Lower bounds from spin-reflection positivity for a C₁₀H₁₀ non-Kekulé diradical with one hexagon in the Pariser–Parr–Pople model

The molecule is C₁₀H₁₀, with the SMILES [CH2]C1=CC(=C)C=C([CH2])C1=C. Its 10 carbons, numbered in that order, have one π orbital each, and the 10 bonds are 1–2–3–4–5, 6–7–8, 9–10, 2–9, 4–6 and 7–9. The Hamiltonian is H = −t Σ hᵢⱼ + U Σ nᵢ↑nᵢ↓ + Σ Vᵢⱼ(nᵢ − 1)(nⱼ − 1), where hᵢⱼ = Σσ (c†ᵢσ cⱼσ + h.c.) hops along a bond. Here t = 2.4 eV and U = 11.13 eV. The geometry is idealized as flat, with bonds of 1.4 Å, regular rings and radial bonds from the rings. The last sum has each pair of atoms once. At r Å apart, Vᵢⱼ is the Mataga–Nishimoto form U/(1 + Ur/14.4) rounded to 0.01 eV, which at the shortest distances gives 5.35 eV at 1.40 Å, 3.87 eV at 2.425 Å and 3.52 eV at 2.80 Å.

E(M) is the lowest energy of this finite lattice model with 10 π electrons and Sᶻ = M, that is, with total spin at least M. We certify these energies and the spin gap.

Bounds are rounded outwards (lower ones down, upper ones up), unless marked ≈. Differences and percentages come from the printed numbers, and errors marked < are rounded up.

Atoms 1, 3, 5, 6, 8 and 9 form one sublattice, against four in the other, and we start from half the difference, M = 1. Exchange particles and holes for the down spins, with a sign on one sublattice. A state becomes a 210×210 matrix W, indexed by the occupations a of six up electrons and b of six down holes. H acts as L(W) = TW + WT + D∘W, where T is the spinless hopping, ∘ multiplies entries, and D(a, b) = ½Σᵢⱼ Vᵢⱼ(aᵢ − bᵢ)(aⱼ − bⱼ) with Vᵢᵢ = 11.13 eV. Moving one electron from atom 1 to 2 costs D = 11.13 − 5.35 = 5.78 eV. The matrix V has no eigenvalue below 4.48 eV, so the cross term −a·Vb is minus a Gram matrix.

Replacing a Hermitian W by |W| can't raise that term and changes no other, so some lowest state has W₀ ⪰ 0 (Lieb). If W ≻ 0 and L(W) ⪰ eW, then E(1) tr(W₀W) = tr(W₀L(W)) ≥ e tr(W₀W). This matrix form of Barta's bound needs only 210×210 factorizations for 44,100 amplitudes. The Hückel levels are ±5.537, ±3.685, ±3.394, ±1.355 and 0 (twice) eV. W = 1 has L(W) = 2T, so the lowest six give e ≈ 2×(−13.971) = −27.942 eV. The best determinant found gives −15.55085 eV and a converged Lanczos vector −17.01600 eV. Errors below are measured from the latter, as shares of the correlation energy between the two, 1.46515 eV.

The matrix exp(−βT) is a projected spin-density-wave state, and multiplying its entries by exp(−gD), a Jastrow factor, keeps it positive (β and g are in 1/eV). With tr W² = 1 and δ = 10⁻⁷ added to the diagonal, the largest e and the Rayleigh quotient bracket E(1) (a dash is below −100):

β | g = 0 | g = 0.02 | g = 0.05 | g = 0.07 | g = 0.1
0.15 | [−20.4, −12.5] | [−20.9, −11.8] | [−21.6, −10.6] | [−22.1, −9.8] | [−22.8, −8.6]
0.3 | [−66, −15.4] | [−25.1, −15.4] | [−18.8, −14.9] | [−19.3, −14.4] | [−20.2, −13.3]
0.4 | [–, −15.6] | [−52, −15.9] | [−18.7, −15.9] | [−18.4, −15.7] | [−19.2, −14.9]
0.7 | [–, −14.9] | [–, −15.7] | [−33, −16.48] | [−22.5, −16.63] | [−19.9, −16.40]
1.5 | [–, −14.0] | [–, −15.0] | [−57, −16.13] | [−45, −16.52] | [−35, −16.61]
3 | [–, −13.7] | [–, −14.7] | [–, −15.9] | [–, −16.36] | [–, −16.52]

The best lower bound here, at β = 0.4 and g = 0.07, errs by 94%, and the best upper bound, at β = 0.7 and g = 0.07, by 26%. Lanczos vectors grown from W = 1 needn't be positive, so δ is tuned for their lower bounds.

steps | least eigenvalue of W | δ | E(1) ≥ | error | E(1) ≤ | error
4 | −0.03 | 0.1 | −20.72 | 253% | −14.521 | 170%
8 | −0.005 | 0.1 | −19.12 | 144% | −16.646 | 25%
12 | −0.004 | 0.1 | −20.82 | 260% | −16.950 | 4.5%
16 | −8×10⁻⁴ | 0.01 | −18.92 | 130% | −17.0093 | 0.46%
24 | 6×10⁻⁶ | 3×10⁻⁴ | −17.20 | 13% | −17.01596 | 0.0027%
32 | 6×10⁻⁵ | 10⁻⁵ | −17.0243 | 0.57% | −17.01600 | <0.0007%

After 83 Lanczos steps, W's eigenvalues begin 0.872, 0.249, 0.207, 0.185 and 0.147. With δ = 10⁻⁷ it proves −17.01603 ≤ E(1) ≤ −17.01600 eV, in 0.3 s. Other sectors go the same way.

M | size of W | free electrons | E(M) ≥ | E(M) ≤ | E(M) − E(M − 1)
0 | 252 | −27.942 | −17.0161 | −17.0160 | –
1 | 210 | −27.942 | −17.0161 | −17.0160 | [−0.0001, 0.0001]
2 | 120 | −25.232 | −15.5587 | −15.5586 | [1.4573, 1.4575]
3 | 45 | −18.444 | −11.4129 | −11.4128 | [4.1457, 4.1459]
4 | 10 | −11.074 | −6.4665 | −6.4664 | [4.9463, 4.9465]
5 | 1 | 0.000 | 0.0000 | 0.0000 | [6.4664, 6.4665]

So E(1) belongs to a triplet, no state lies more than 0.0001 eV below it, and the lowest state of higher spin is 1.4573 to 1.4575 eV above it, against 2.710 eV for free electrons.